Slowest relaxation of a stirred mixture of 3 species

N particles react by
2A ⇌ 2C, k = 18 forward, 2 back
A + B ⇌ A + C, k = 9 forward, 3 back
A + B ⇌ B + C, k = 9 forward, 3 back
at rates k·nn′/N, or k·n(n − 1)/N for like reactants. Bound the master equation's least nonzero decay rate Δ, over all compositions, as N → ∞.

All bounds are rounded outwards (lower ones down, upper ones up). The percentage width comes from the printed bounds.

Write dp/dt = −Hp/N. Detailed balance holds at A:B:C = 1:1:3, so H is similar to a sum of positive terms hᵢⱼ, one for each pair of particles. Two particles: H = [[36,−4], [−36,4]] on AA,CC; H = [[18,−3,−3], [−9,3,0], [−9,0,3]] on AB,AC,BC; and H = 0 on any other pair. So a pair term has norm 40.

Upper bounds. The fractions obey a′ = −36a² − 9ab + 3bc + 4c², b′ = −9ab + 3ac, c′ = 36a² + 18ab − 3ac − 3bc − 4c². Near an equilibrium, linear observables are eigenfunctions up to an error of order 1/√N, so each nonzero eigenvalue x of the linearized dynamics is at least Δ. Among the species present, its matrix is minus the Jacobian. For absent species it is instead minus the rate matrix of one such particle in that background, which counts as lost when a reaction leaves two of them. For example, by composition A:B:C,
0:1:0 has [[18,0,−3], [0,0,0], [−9,0,3]], x(x² − 21x + 27) = 0, so Δ ≤ (21 − 3√37)/2 ≤ 1.3759.
1:1:3 has [[81,0,−27], [0,9,−3], [−81,−9,30]]/5, x(5x² − 120x + 243) = 0, so Δ ≤ (60 − 3√265)/5 ≤ 2.233.

Lower bounds. H² sums products of pair terms that coincide (≥ 0), share one particle (T) or are disjoint (R ≥ 0). If T + tR ≥ κH for n particles and some fixed t, averaging over the n-subsets of N particles gives T + tR(n − 3)/(N − 3) ≥ κH(N − 2)/(n − 2). For large N the left side is at most H², so Δ ≥ κ/(n − 2). For n = 3, κ is the least generalized eigenvalue away from the zero mode. On the class of connected states on which H acts:
AAA,AAB,AAC,ABB,ABC,ACC,BBC,BCC,CCC: H = [[108,0,0,0,0,−4,0,0,0], [0,72,−6,0,−3,0,0,−4,0], [0,−18,42,0,0,0,0,0,−12], [0,0,0,36,−3,0,−6,0,0], [0,−18,0,−18,24,−6,0,−6,0], [−108,0,0,0,−9,10,0,0,0], [0,0,0,−18,0,0,6,0,0], [0,−36,0,0,−9,0,0,10,0], [0,0,−36,0,0,0,0,0,12]], T = [[7776,0,0,0,36,−312,0,0,0], [0,3294,−558,54,−189,18,0,−150,72], [0,−1674,792,0,27,0,0,72,−168], [0,54,0,702,−117,18,−126,18,0], [648,−1134,54,−702,342,−78,54,−6,0], [−8424,162,0,162,−117,354,0,0,0], [0,0,0,−378,27,0,72,0,0], [0,−1350,216,162,−9,0,0,66,0], [0,648,−504,0,0,0,0,0,96]], κ = −15.24
That proves nothing.

Lower bounds on Δ as n grows. Knabe's version uses only the n-particle gap ε and the pair term's norm, and the other columns are κ/(n − 2):
n | largest matrix | gap ε of H ≥ | Knabe (ε − 40)/(n − 2) | t = 0 | t = 1 | t = 100 | seconds
3 | 9 | 1.359 | none | fails (≈ −15) | fails (≈ −15) | fails (≈ −15) | 0.01
4 | 14 | 3.486 | none | fails (≈ −7.8) | fails (≈ −5.9) | fails (≈ −2.0) | 0.01
5 | 20 | 4.89 | none | fails (≈ −4.7) | fails (≈ −2.1) | 0.953 | 0.01
7 | 35 | 7.594 | none | fails (≈ −1.7) | 0.00620 | 1.331 | 0.02
10 | 65 | 11.86 | none | fails (≈ −0.072) | 0.762 | 1.360 | 0.03
15 | 135 | 18.81 | none | 0.243 | 1.18 | 1.3672 | 0.09
25 | 350 | 32.61 | none | 0.452 | 1.277 | 1.3710 | 1

So 1.3710 ≤ Δ ≤ 1.3759, a width of 0.36% of the upper bound. A worst state (uncertified) at n = 25, t = 100 has mean composition <1:96:4%, against 0:100:0% for the best equilibrium above.